A one-dimensional atom A₂B₂C with contact forces

The real line holds two bosons A of mass 1 and charge −1, two bosons B of mass 4 and charge 1 and a fixed centre C of charge 1. H = Σpᵢ²/2mᵢ + Σgᵢⱼδ(xᵢ − xⱼ) over ten pairs (ħ = 1), with the charges' products g(AA) = 1, g(AB) = −1, g(AC) = −1, g(BB) = 1 and g(BC) = 1. Is A₂B₂C stable, and where is the bottom E of its spectrum?

Decimal bounds are rounded outwards (lower ones down, upper ones up). Percentages come from the printed bounds.

A pair of reduced mass μ has the cusp exp(−κ|x|), with κ = −μg: κ(AA) = −1 × 1/2 = −1/2, κ(AB) = 1 × 4/5 = 4/5, κ(AC) = 1 × 1 = 1, κ(BB) = −1 × 2 = −2 and κ(BC) = −1 × 4 = −4. So AB is bound at −½ × 4/5 × 1 = −2/5 and AC is bound at −½ × 1 × 1 = −1/2.

Share each particle's kinetic energy equally among its attractive pairs (three for A, two for B), which then have reduced masses μ(AB) = 24/11 and μ(AC) = 3. Dropping the AA, BB and BC repulsion leaves E ≥ −Σμg²/2 = −81/11 ≥ −7.3637.

Barta: E is at least the least Hψ/ψ of any positive ψ. The product ψ of the ten cusps cancels every δ, and decays in each gap at the rate a = Σκ of the pairs spanning it. With vᵢ = −∂ᵢ ln ψ/mᵢ, the 16 orderings up to reflection have
ordering | a | v | Hψ/ψ = −Σ½mv²
AABBC | 21/10, 26/5, −12/5, −6 | −21/10, −31/10, 19/10, 9/10, 0 | −317/20
AABCB | 21/10, 26/5, −12/5, −22/5 | −21/10, −31/10, 19/10, 0, −11/10 | −333/20
AACBB | 21/10, 26/5, −24/5, −22/5 | −21/10, −31/10, 0, −1/10, −11/10 | −189/20
ABABC | 21/10, −39/10, −12/5, −6 | −21/10, 3/2, −3/2, 9/10, 0 | −189/20
ABACB | 21/10, −39/10, −12/5, −22/5 | −21/10, 3/2, −3/2, 0, −11/10 | −41/4
ABBAC | 21/10, −39/10, −59/10, −6 | −21/10, 3/2, 1/2, 1/10, 0 | −721/100
ABBCA | 21/10, −39/10, −59/10, 21/10 | −21/10, 3/2, 1/2, 0, 21/10 | −941/100
ABCAB | 21/10, −39/10, −39/10, −22/5 | −21/10, 3/2, 0, 1/2, −11/10 | −37/4
ABCBA | 21/10, −39/10, −39/10, 21/10 | −21/10, 3/2, 0, −3/2, 21/10 | −1341/100
ACABB | 21/10, −59/10, −24/5, −22/5 | −21/10, 0, −11/10, −1/10, −11/10 | −21/4
ACBAB | 21/10, −59/10, −39/10, −22/5 | −21/10, 0, −1/2, 1/2, −11/10 | −21/4
BAABC | −22/5, −39/10, −12/5, −6 | 11/10, −1/2, −3/2, 9/10, 0 | −529/100
BAACB | −22/5, −39/10, −12/5, −22/5 | 11/10, −1/2, −3/2, 0, −11/10 | −609/100
BABAC | −22/5, −39/10, −59/10, −6 | 11/10, −1/2, 1/2, 1/10, 0 | −61/20
BACAB | −22/5, −39/10, −39/10, −22/5 | 11/10, −1/2, 0, 1/2, −11/10 | −509/100
BBAAC | −22/5, −24/5, −59/10, −6 | 11/10, 1/10, 11/10, 1/10, 0 | −61/20
The least value, in AABCB, proves E ≥ −333/20 = −16.6500. The rate between C and A₂B₂ is −6, so ψ is not normalizable and is no trial state.

The v need not be a gradient. Squaring ∂ᵢ + mᵢvᵢ proves E ≥ −max Σ½mv² whenever the separation speeds of two neighbours, before and after their exchange, add up to at least −2g: −2 for AA, 2 for AB, 2 for AC, −2 for BB and −2 for BC. The centre C keeps v = 0. The optimum rounds to this, with v reversed and negated in mirror images.
ordering | v | Σ½mv²
AABBC | −0.95, −1.84, 0.64, 0.07, 0 | 2.97305
AABCB | −0.89, −1.89, 0.69, 0, 0 | 3.1343
AACBB | −1.21, −2.13, 0, 0, 0.02 | 3.0013
ABABC | −1.66, −0.23, −0.68, 0.8, 0 | 2.9948
ABACB | −1.83, −0.62, −1.2, 0, 0 | 3.16325
ABBAC | −1.82, 0.13, −0.77, −0.23, 0 | 2.90225
ABBCA | −1.55, 0.36, 0.01, 0, 1.8 | 3.08065
ABCAB | −1.53, 0.38, 0, 0.8, 0.82 | 3.12405
ABCBA | −1.58, 0.4, 0, −0.4, 1.58 | 3.1364
ACABB | −1.71, 0, −0.11, 0.86, 0.1 | 2.9673
ACBAB | −1.76, 0, −0.63, 0.42, 0.54 | 3.014
BAABC | −0.64, −0.02, −0.97, 0.89, 0 | 2.87405
BAACB | −1.07, −0.28, −1.28, 0, 0 | 3.1482
BABAC | −0.96, −0.85, −0.44, −0.27, 0 | 2.6281
BACAB | −0.81, −0.72, 0, 0.72, 0.81 | 3.1428
BBAAC | −0.28, −1.04, 0.6, −0.34, 0 | 2.5578
In AABCB, for instance, AA has 2 × (−1) = −2, AB has 2.58 − 0.58 = 2 with ABACB, BC has −0.69 + 0 = −0.69 with AACBB and CB has 0 − 0.07 = −0.07 with AABBC. Hence E ≥ −3.16325.

For an upper bound, let the rate in a gap depend freely on the two groups that it separates: a = 1.6 for A–AB₂C, 0.74 for B–A₂BC, 1.1 for C–A₂B₂, 3.9 for A₂–B₂C, 1 for AB–ABC, 0.97 for AC–AB₂, 1.9 for B₂–A₂C and 2.3 for BC–A₂B.
ordering | probability, rounded to sum to 1 | v | Σ½mv² | contacts Σga
AABBC | 0.0075 | −1.6, −2.3, 0.4, 0.3, 0 | 4.425 | 1.6 − 3.9 + 2.3 + 1.1 = 1.1
AABCB | 0.0112 | −1.6, −2.3, 0.4, 0, 0.185 | 4.313 | 1.6 − 3.9 + 2.3 + 0.74 = 0.74
AACBB | 0.0135 | −1.6, −2.3, 0, 0.29, 0.185 | 4.162 | 1.6 − 3.9 + 1.9 + 0.74 = 0.34
ABABC | 0.0294 | −1.6, 0.15, −1.3, 0.3, 0 | 2.350 | −1.6 − 1 − 2.3 + 1.1 = −3.8
ABACB | 0.0436 | −1.6, 0.15, −1.3, 0, 0.185 | 2.238 | −1.6 − 1 − 2.3 + 0.74 = −4.16
ABBAC | 0.0696 | −1.6, 0.15, 0.0075, −0.13, 0 | 1.334 | −1.6 + 1 − 0.97 − 1.1 = −2.67
ABBCA | 0.0478 | −1.6, 0.15, 0.0075, 0, 1.6 | 2.605 | −1.6 + 1 + 0.97 − 1.6 = −1.23
ABCAB | 0.1003 | −1.6, 0.15, 0, 0.26, 0.185 | 1.427 | −1.6 + 1 − 1 − 0.74 = −2.34
ABCBA | 0.0232 | −1.6, 0.15, 0, −0.15, 1.6 | 2.650 | −1.6 + 1 + 1 − 1.6 = −1.2
ACABB | 0.0545 | −1.6, 0, −0.93, 0.29, 0.185 | 1.949 | −1.6 − 0.97 − 1.9 + 0.74 = −3.73
ACBAB | 0.1034 | −1.6, 0, −0.0075, 0.26, 0.185 | 1.382 | −1.6 + 0.97 − 1 − 0.74 = −2.37
BAABC | 0.0635 | −0.185, −0.26, −1.3, 0.3, 0 | 1.127 | −0.74 + 1 − 2.3 + 1.1 = −0.94
BAACB | 0.0943 | −0.185, −0.26, −1.3, 0, 0.185 | 1.016 | −0.74 + 1 − 2.3 + 0.74 = −1.3
BABAC | 0.1505 | −0.185, −0.26, 0.0075, −0.13, 0 | 0.1108 | −0.74 − 1 − 0.97 − 1.1 = −3.81
BACAB | 0.1085 | −0.185, −0.26, 0, 0.26, 0.185 | 0.2045 | −0.74 − 1 − 1 − 0.74 = −3.48
BBAAC | 0.0792 | −0.185, −0.29, 0.93, −0.13, 0 | 0.6776 | 0.74 − 1.9 + 0.97 − 1.1 = −1.29
The unrounded entries give E ≤ −1.2269, and sums of 3, 8 and 24 such functions, with identical particles told apart and then symmetrized, give −1.3302, −1.5381 and −1.6084 (2.1 s).

Against E ≤ −1.6084, relative gaps are 358% for shared kinetic energy, 935% for Barta and 95% for the unrounded v, whose bound is −3.1388 (30 ms). Dropping the AA repulsion lowers that to −3.847. Dropping the BB repulsion lowers that to −3.244. Dropping the BC repulsion lowers that to −3.275.

The same bound on the fragments gives thresholds of at least −1.8816 for A + AB₂C, at least −1.8603 for B + A₂BC, at least −1.5877 for AB + ABC, at least −1.4596 for C + A₂B₂, at least −1.4236 for AC + AB₂, at least −0.6945 for B₂ + A₂C, at least −0.6004 for BC + A₂B and 0 for A₂ + B₂C. The upper bound is not below the value for A + AB₂C, so stability is left open.